Ground state of 4 logarithmic charges on the half-line x > −4 beside 2 fixed charges

4 classical unit charges move on the half-line x > −4, with the pair energy −ln|x − x′|. Each also has the energy U(x) = x − (3/2) ln|x + 4| − (1/2) ln|x|, from a uniform field, a charge 3/2 fixed at −4 and a charge 1/2 fixed at 0. Find the lowest energy E₀, and how many charges lie on each side of 0.

Bounds, including the cost of any other n, are rounded outwards (lower ones down, upper ones up). Gaps come from the printed bounds.

With the order fixed, and the number n of charges left of 0, every term is convex, so the energy lies above its tangent plane and a stationary point is that sector's minimum. Following Stieltjes, let y = Π(x − x_i). The force on x_i from the other mobile charges is y″/(2y′), and must equal U′ = 1 − (3/2)/(x + 4) − (1/2)/x. So (x² + 4x)y″ + (−2x² − 4x + 4)y′ vanishes at all 4 zeros of y, and is a multiple of y. The leading power fixes the factor as −8x + λ, with λ still free.

Moving −8xy to the left leaves a tridiagonal eigenvalue problem for λ:
1 ↦ 8x
x ↦ 6x² − 4x + 4
x² ↦ 4x³ − 6x² + 16x
x³ ↦ 2x⁴ − 6x³ + 36x²
x⁴ ↦ −4x⁴ + 64x³
The leading minors of λ minus this matrix, by the three-term recursion, are
λ
λ² + 4λ − 32
λ³ + 10λ² − 104λ − 192
λ⁴ + 16λ³ − 188λ² − 1392λ + 3456
λ⁵ + 20λ⁴ − 252λ³ − 3424λ² + 11200λ + 38400

The last has 5 real roots. Each gives a y with a different n, as isolating its zeros in interval arithmetic shows, so every sector is covered. Σx and E use the unrounded zeros.
λ | Σx | zeros | n | E, at least
−23.838 | 9.919 | 0.219, 1.148, 2.864, 5.688 | 0 | −7.3883
−11.747 | 3.874 | −3.15, 0.396, 1.929, 4.698 | 1 | −13.0873
−2.213 | −0.893 | −3.371, −2.217, 0.968, 3.727 | 2 | −15.7103
4.748 | −4.374 | −3.467, −2.541, −1.159, 2.793 | 3 | −16.077647
13.051 | −8.525 | −3.548, −2.783, −1.702, −0.492 | 4 | −14.3751
Each sector attains its E, so −16.077647 ≤ E₀ ≤ −16.077646, with n = 3. Any other n costs at least 0.36 more. For n = 3, y ≈ x⁴ + 4.374x³ − 4.248x² − 33.85x − 28.52.

Cluster bounds, for comparison. Averaging over all subsets of m charges, E is 12/(m(m − 1)) times the mean energy of a subset in the weaker field tU, with t = (m − 1)/3. The same equation gives a subset's minimum. The last column is the gap per pair, relative to the unit coupling.
m | t | best positions | minimum | factor | lower bound | gap
2 | 1/3 | −3.123, 2.338 | −3.14830 | 6 | −18.890 | 47%
3 | 2/3 | −3.36, −1.774, 2.663 | −8.56615 | 2 | −17.133 | 18%